Adsorbed layer on the centred rectangular lattice, with a hard core, V₇, V₈, V₉ and V₉′

The infinite centred rectangular lattice consists of the integer points (x, y) with x + y even, with metric R² = x² + 2y². Each site has an occupation n = 0 or 1, and H = Σ V nᵢnⱼ, counting each pair once, with couplings labelled by symmetry class. No two particles may form a pair of class 1, 2, 3, 4, 5 or 6. The particles model adatoms on the long-bridge sites of a bcc(110) face, ignoring any lower symmetry of the substrate.

class | R² | example | pairs per site
1 | 3 | (0,0) to (1,1) | 2
2 | 4 | (0,0) to (2,0) | 1
3 | 8 | (0,0) to (0,2) | 1
4 | 11 | (0,0) to (3,1) | 2
5 | 12 | (0,0) to (2,2) | 2
6 | 16 | (0,0) to (4,0) | 1
7 | 19 | (0,0) to (1,3) | 2
8 | 24 | (0,0) to (4,2) | 2
9 | 27 | (0,0) to (3,3) | 2
9′ | 27 | (0,0) to (5,1) | 2

Bound the least energy per site E₀ at each coverage θ from 0 to close packing, for (V₇, V₈, V₉, V₉′) = (−6, 5, 5, 3), (6, 5, 2, 2), (20, 10, 6, 3), (8, 5, 6, 4), (4, 4, 3, 2), (3, 2, 1, 1), (8, 5, 2, 5), (5, 5, 3, 4) and (3, 2, 2, 2).

With spatial averages θ = ⟨n⟩ and P = ⟨nᵢnⱼ⟩, the energy per site is E = 2V₇P₇ + 2V₈P₈ + 2V₉P₉ + 2V₉′P₉′. An inequality that holds in every state of a small cluster can be averaged over all the cluster's symmetry images. That makes it a linear constraint on these moments in any configuration, periodic or not. Below, a, b, c, … are the values on a cluster's sites, in order, and brackets give the classes of their pairs. Coexisting domains of two structures attain the chord between their points (θ, E). Kanamori's method proves a chord to be E₀ by writing E minus the chord as a sum of nonnegative terms.

For (−6, 5, 5, 3), E = −12P₇ + 10P₈ + 10P₉ + 6P₉′. A search of periodic cells suggests these structures, with moments (θ, P₇, P₈, P₉, P₉′):
I: the empty lattice; (0, 0, 0, 0, 0); E = 0
II: particles only where 3x − y ≡ 0 mod 9 (9-site cell); (1/9, 1/18, 0, 0, 0); E = −2/3
III: particles only where 3x − y ≡ 0 mod 16 (8-site cell); (1/8, 1/16, 0, 0, 1/16); E = −3/8
IV: particles only where x + 2y ≡ 0 mod 7 (7-site cell); (1/7, 1/14, 1/14, 0, 1/14); E = 2/7

On the triangle a (0,0), b (2,0), c (1,3) [ab excluded; ac, bc in class 7], the integer N = a+b−c has ⟨N⟩ = θ and ⟨N²⟩ = 3θ − 4P₇, so N(N−1) ≥ 0 gives L₁ = θ − 2P₇ ≥ 0.
Chord I–II is exact, as E + 6θ = 6L₁ + 10P₈ + 10P₉ + 6P₉′ ≥ 0.
On the 9-site cluster a (−2,0), b (0,0), c (2,0), d (−1,1), e (1,1), f (3,1), g (−2,2), k (0,2), l (2,2) [ab, ac, ad, ae, ag, ak, bc, bd, be, bf, bg, bk, bl, cd, ce, cf, ck, cl, de, df, dg, dk, dl, ef, eg, ek, el, fk, fl, gk, gl, kl excluded; al, cg in 8; af, fg in 9′], N = a+b+c+d+e+f+g+k+l has ⟨N⟩ = 9θ and ⟨N²⟩ = 9θ + 4P₈ + 4P₉′, so (N−1)(N−2) ≥ 0 gives L₂ = 1 − 9θ + 2P₈ + 2P₉′ ≥ 0.
Chord II–III is exact, as E − (21θ − 3) = 6L₁ + 3L₂ + 4P₈ + 10P₉ ≥ 0.
On (0,0), (5,1), (0,2) [ac excluded; ab, bc in 9′], (a−b+c)(a−b+c−1) ≥ 0 gives L₃ = θ − 2P₉′ ≥ 0.
Chord III–IV is exact, as E − (37θ − 5) = 6L₁ + 5L₂ + 2L₃ + 10P₉ ≥ 0.
On (1,−1), (0,0), (5,1) [ab excluded; ac in 8; bc in 9′], (a+b−c)(a+b−c−1) ≥ 0 gives L₄ = θ − P₈ − P₉′ ≥ 0.
Also 1/7 − θ = (1/7)L₂ + (2/7)L₄, so IV is close-packed.

So at chemical potential μ the ground state has θ = 1/9 for −6 < μ < 21 and θ = 1/8 for 21 < μ < 37. A linear program at fixed θ also bounds E₀, starting from the range that the one-site moment leaves each term alone (Fréchet's inequalities). The table gives its bound at the θ of II, III and IV as larger clusters are admitted, and the worst gap there, relative to |E| = 2/3 of II.

θ | 1/9 | 1/8 | 1/7 | gap
each term alone (Fréchet) | −4/3 | −3/2 | −12/7 | 300%
plus L on ≤ 3 sites | −2/3 | −3/4 | −6/7 | 171%
plus L on ≤ 9 sites | −2/3 | −3/8 | 2/7 | 0

For (6, 5, 2, 2), E = 12P₇ + 10P₈ + 4P₉ + 4P₉′. The candidates are:
I: θ = 0, E = 0
V: particles only at (0,0), with periods (0,4), (6,2) (12-site cell); (1/12, 0, 0, 0, 0); E = 0
VI: particles only where x − 5y ≡ 0 mod 20 (10-site cell); (1/10, 0, 0, 0, 1/20); E = 1/5
VII: particles only where 2x + y ≡ 0 mod 9 (9-site cell); (1/9, 0, 0, 1/18, 1/18); E = 4/9
III: θ = 1/8, E = 1
IV: θ = 1/7, E = 13/7

Chord I–V is exact, as E = 12P₇ + 10P₈ + 4P₉ + 4P₉′ ≥ 0.
On a (−1,−1), b (1,−1), c (3,−1), d (−2,0), e (0,0), f (2,0), g (4,0), k (−1,1), l (1,1), m (3,1), o (−2,2), p (0,2), r (2,2), s (4,2), add these lines, whose means follow the arrows:
  −2(a + b + c + d + e + f + g + k + l + m + p + r) → −24θ
  2(ao + ap + bp + br + cr + cs) → 12P₇
  2(am + ck + dr + gp) → 8P₈
  2(ar + cp) + bo + bs → 6P₉
  2(ag + cd + dm + gk) → 8P₉′
  2dg − 2os → 0, in a further class 11′, with R² = 36
Over 52 allowed states the least sum is −2, so L₅ = 1 − 12θ + 6P₇ + 4P₈ + 3P₉ + 4P₉′ ≥ 0.
Chord V–VI is exact, as E − (12θ − 1) = L₅ + 6P₇ + 6P₈ + P₉ ≥ 0.
On a (−1,−1), b (1,−1), c (3,−1), d (−2,0), e (0,0), f (2,0), g (−1,1), k (1,1), l (3,1), m (0,2), o (2,2) [44 pairs excluded; am, bm, bo, co in 7; al, cg, do in 8; ao, cm in 9; cd, dl in 9′], N = a+b+c+d+e+f+g+k+l+m+o has ⟨N⟩ = 11θ and ⟨N²⟩ = 11θ + 8P₇ + 6P₈ + 4P₉ + 4P₉′, so (N−1)(N−2) ≥ 0 gives L₆ = 1 − 11θ + 4P₇ + 3P₈ + 2P₉ + 2P₉′ ≥ 0.
Chord VI–VII is exact, as E − (22θ − 2) = 2L₆ + 4P₇ + 4P₈ ≥ 0.
On a (−1,−1), b (1,−1), c (−2,0), d (0,0), e (2,0), f (−1,1), g (1,1), k (3,1), l (0,2), m (2,2) [ab, ac, ad, ae, af, ag, bc, bd, be, bf, bg, bk, cd, ce, cf, cg, cl, de, df, dg, dk, dl, dm, ef, eg, ek, el, em, fg, fk, fl, fm, gk, gl, gm, kl, km, lm excluded; al, bl, bm in 7; ak, cm in 8; am in 9; ck in 9′], N = a+b+c+d+e+f+g+k+l+m has ⟨N⟩ = 10θ and ⟨N²⟩ = 10θ + 6P₇ + 4P₈ + 2P₉ + 2P₉′, so (N−1)(N−2) ≥ 0 gives L₇ = 1 − 10θ + 3P₇ + 2P₈ + P₉ + P₉′ ≥ 0.
Chord VII–III is exact, as E − (40θ − 4) = 4L₇ + 2P₈ ≥ 0.
Chord III–IV is exact, as E − (48θ − 5) = L₂ + L₃ + 4L₇ ≥ 0.
So θ = 1/12 for 0 < μ < 12, θ = 1/10 for 12 < μ < 22, θ = 1/9 for 22 < μ < 40 and θ = 1/8 for 40 < μ < 48. At θ = 1/7 the linear program's bound, with Fréchet's inequalities always kept, drops from 13/7 to 12/7 without L₂, 12/7 without L₃ and 10/7 without L₇. No other single L matters there.

For (20, 10, 6, 3), E = 40P₇ + 20P₈ + 12P₉ + 6P₉′. The candidates are:
I: θ = 0, E = 0
V: θ = 1/12, E = 0
VI: θ = 1/10, E = 3/10
VII: θ = 1/9, E = 1
VIII: particles only where x + 2y ≡ 0 mod 8 (8-site cell); (1/8, 0, 1/8, 0, 0); E = 5/2
IV: θ = 1/7, E = 33/7

Chord I–V is exact, as E = 40P₇ + 20P₈ + 12P₉ + 6P₉′ ≥ 0.
Chord V–VI is exact, as E − (18θ − 3/2) = (3/2)L₅ + 31P₇ + 14P₈ + (15/2)P₉ ≥ 0.
Chord VI–VII is exact, as E − (63θ − 6) = 3L₃ + 6L₆ + 16P₇ + 2P₈ ≥ 0.
On a (1,−1), b (0,0), c (5,1), d (0,2) [ab, bd excluded; ad in 7; ac in 8; bc, cd in 9′], N = a+b−c+d has ⟨N⟩ = 2θ and ⟨N²⟩ = 4θ + 2P₇ − 2P₈ − 4P₉′, so N(N−1) ≥ 0 gives L₈ = θ + P₇ − P₈ − 2P₉′ ≥ 0.
Chord VII–VIII is exact, as E − (108θ − 11) = L₆ + 10L₇ + 3L₈ + 3P₇ ≥ 0.
On a (0,0), b (2,0), c (−1,1), d (3,3) [ab, ac, bc excluded; bd in 7; cd in 8; ad in 9], N = a+b+c−d has ⟨N⟩ = 2θ and ⟨N²⟩ = 4θ − 2P₇ − 2P₈ − 2P₉, so N(N−1) ≥ 0 gives L₉ = θ − P₇ − P₈ − P₉ ≥ 0.
Chord VIII–IV is exact, as E − (124θ − 13) = 13L₇ + (7/2)L₈ + (5/2)L₉ + (3/2)P₉ ≥ 0.
So θ = 1/12 for 0 < μ < 18, θ = 1/10 for 18 < μ < 63, θ = 1/9 for 63 < μ < 108 and θ = 1/8 for 108 < μ < 124. At θ = 1/7 the linear program's bound drops from 33/7 to 86/21 without L₇ and 32/7 without L₉. No other single L matters there.

For (8, 5, 6, 4), E = 16P₇ + 10P₈ + 12P₉ + 8P₉′. The candidates are:
I: θ = 0, E = 0
V: θ = 1/12, E = 0
VI: θ = 1/10, E = 2/5
VIII: θ = 1/8, E = 5/4
IV: θ = 1/7, E = 17/7

Chord I–V is exact, as E = 16P₇ + 10P₈ + 12P₉ + 8P₉′ ≥ 0.
Chord V–VI is exact, as E − (24θ − 2) = 2L₅ + 4P₇ + 2P₈ + 6P₉ ≥ 0.
Chord VI–VIII is exact, as E − (34θ − 3) = (5/3)L₅ + (4/3)L₆ + (2/3)L₈ + (13/3)P₉ ≥ 0.
On a (1,−1), b (3,−1), c (−2,0), d (0,0), e (2,0), f (−1,1), g (1,1), k (3,1), l (0,2) [ab, ac, ad, ae, af, ag, ak, bd, be, bg, bk, cd, ce, cf, cg, cl, de, df, dg, dk, dl, ef, eg, ek, el, fg, fk, fl, gk, gl, kl excluded; al in 7; bf in 8; bl in 9; bc, ck in 9′], N = a+b+c+d+e+f+g+k+l has ⟨N⟩ = 9θ and ⟨N²⟩ = 9θ + 2P₇ + 2P₈ + 2P₉ + 4P₉′, so (N−1)(N−2) ≥ 0 gives L₁₀ = 1 − 9θ + P₇ + P₈ + P₉ + 2P₉′ ≥ 0.
Chord VIII–IV is exact, as E − (66θ − 7) = 4L₇ + L₈ + 3L₁₀ + 5P₉ ≥ 0.
So θ = 1/12 for 0 < μ < 24, θ = 1/10 for 24 < μ < 34 and θ = 1/8 for 34 < μ < 66.

For (4, 4, 3, 2), E = 8P₇ + 8P₈ + 6P₉ + 4P₉′. The candidates are:
I: θ = 0, E = 0
V: θ = 1/12, E = 0
VI: θ = 1/10, E = 1/5
III: θ = 1/8, E = 3/4
IV: θ = 1/7, E = 10/7

Chord I–V is exact, as E = 8P₇ + 8P₈ + 6P₉ + 4P₉′ ≥ 0.
Chord V–VI is exact, as E − (12θ − 1) = L₅ + 2P₇ + 4P₈ + 3P₉ ≥ 0.
Chord VI–III is exact, as E − (22θ − 2) = 2L₆ + 2P₈ + 2P₉ ≥ 0.
Chord III–IV is exact, as E − (38θ − 4) = (4/3)L₂ + (2/3)L₃ + (8/3)L₇ + (10/3)P₉ ≥ 0.
So θ = 1/12 for 0 < μ < 12, θ = 1/10 for 12 < μ < 22 and θ = 1/8 for 22 < μ < 38.

For (3, 2, 1, 1), E = 6P₇ + 4P₈ + 2P₉ + 2P₉′. The candidates are:
I: θ = 0, E = 0
V: θ = 1/12, E = 0
VI: θ = 1/10, E = 1/10
VII: θ = 1/9, E = 2/9
IV: θ = 1/7, E = 6/7

Chord I–V is exact, as E = 6P₇ + 4P₈ + 2P₉ + 2P₉′ ≥ 0.
Chord V–VI is exact, as E − (6θ − 1/2) = (1/2)L₅ + 3P₇ + 2P₈ + (1/2)P₉ ≥ 0.
Chord VI–VII is exact, as E − (11θ − 1) = L₆ + 2P₇ + P₈ ≥ 0.
Chord VII–IV is exact, as E − (20θ − 2) = 2L₇ ≥ 0.
So θ = 1/12 for 0 < μ < 6, θ = 1/10 for 6 < μ < 11 and θ = 1/9 for 11 < μ < 20.

For (8, 5, 2, 5), E = 16P₇ + 10P₈ + 4P₉ + 10P₉′. The candidates are:
I: θ = 0, E = 0
V: θ = 1/12, E = 0
IX: particles only at (0,0), with periods (3,3), (3,−3) (9-site cell); (1/9, 0, 0, 1/9, 0); E = 4/9
VIII: θ = 1/8, E = 5/4
IV: θ = 1/7, E = 18/7

Chord I–V is exact, as E = 16P₇ + 10P₈ + 4P₉ + 10P₉′ ≥ 0.
Chord V–IX is exact, as E − (16θ − 4/3) = (4/3)L₅ + 8P₇ + (14/3)P₈ + (14/3)P₉′ ≥ 0.
Chord IX–VIII is exact, as E − (58θ − 6) = 4L₆ + 2L₇ + 6L₉ ≥ 0.
Chord VIII–IV is exact, as E − (74θ − 8) = 6L₇ + 4L₉ + 2L₁₀ ≥ 0.
So θ = 1/12 for 0 < μ < 16, θ = 1/9 for 16 < μ < 58 and θ = 1/8 for 58 < μ < 74. At θ = 1/7 the linear program's bound drops from 18/7 to 2 without L₉. No other single L matters there.

For (5, 5, 3, 4), E = 10P₇ + 10P₈ + 6P₉ + 8P₉′. The candidates are:
I: θ = 0, E = 0
V: θ = 1/12, E = 0
II: θ = 1/9, E = 5/9
III: θ = 1/8, E = 9/8
IV: θ = 1/7, E = 2

Chord I–V is exact, as E = 10P₇ + 10P₈ + 6P₉ + 8P₉′ ≥ 0.
Chord V–II is exact, as E − (20θ − 5/3) = (5/3)L₅ + (10/3)P₈ + P₉ + (4/3)P₉′ ≥ 0.
On a (1,−1), b (−2,0), c (0,0), d (2,0), e (−1,1), f (1,1), g (3,1), k (−2,2), l (0,2), m (2,2) [ab, ac, ad, ae, af, ag, bc, bd, be, bf, bk, bl, cd, ce, cf, cg, ck, cl, cm, de, df, dg, dl, dm, ef, eg, ek, el, em, fg, fk, fl, fm, gl, gm, kl, km, lm excluded; al, am in 7; bm, dk in 8; ak in 9; bg, gk in 9′], N = a+b+c+d+e+f+g+k+l+m has ⟨N⟩ = 10θ and ⟨N²⟩ = 10θ + 4P₇ + 4P₈ + 2P₉ + 4P₉′, so (N−1)(N−2) ≥ 0 gives L₁₁ = 1 − 10θ + 2P₇ + 2P₈ + P₉ + 2P₉′ ≥ 0.
Chord II–III is exact, as E − (41θ − 4) = L₂ + 2L₆ + L₁₁ + P₉ ≥ 0.
Chord III–IV is exact, as E − (49θ − 5) = L₂ + 2L₇ + 2L₁₁ + 2P₉ ≥ 0.
So θ = 1/12 for 0 < μ < 20, θ = 1/9 for 20 < μ < 41 and θ = 1/8 for 41 < μ < 49.

For (3, 2, 2, 2), E = 6P₇ + 4P₈ + 4P₉ + 4P₉′. The candidates are:
I: θ = 0, E = 0
V: θ = 1/12, E = 0
VIII: θ = 1/8, E = 1/2
IV: θ = 1/7, E = 1

Chord I–V is exact, as E = 6P₇ + 4P₈ + 4P₉ + 4P₉′ ≥ 0.
Chord V–VIII is exact, as E − (12θ − 1) = L₅ + P₉ ≥ 0.
Chord VIII–IV is exact, as E − (28θ − 3) = (4/3)L₇ + (1/3)L₈ + (5/3)L₁₀ + P₉ ≥ 0.
So θ = 1/12 for 0 < μ < 12 and θ = 1/8 for 12 < μ < 28.

The searches whose results were kept took 0.4 s, with candidate clusters and inequalities already listed.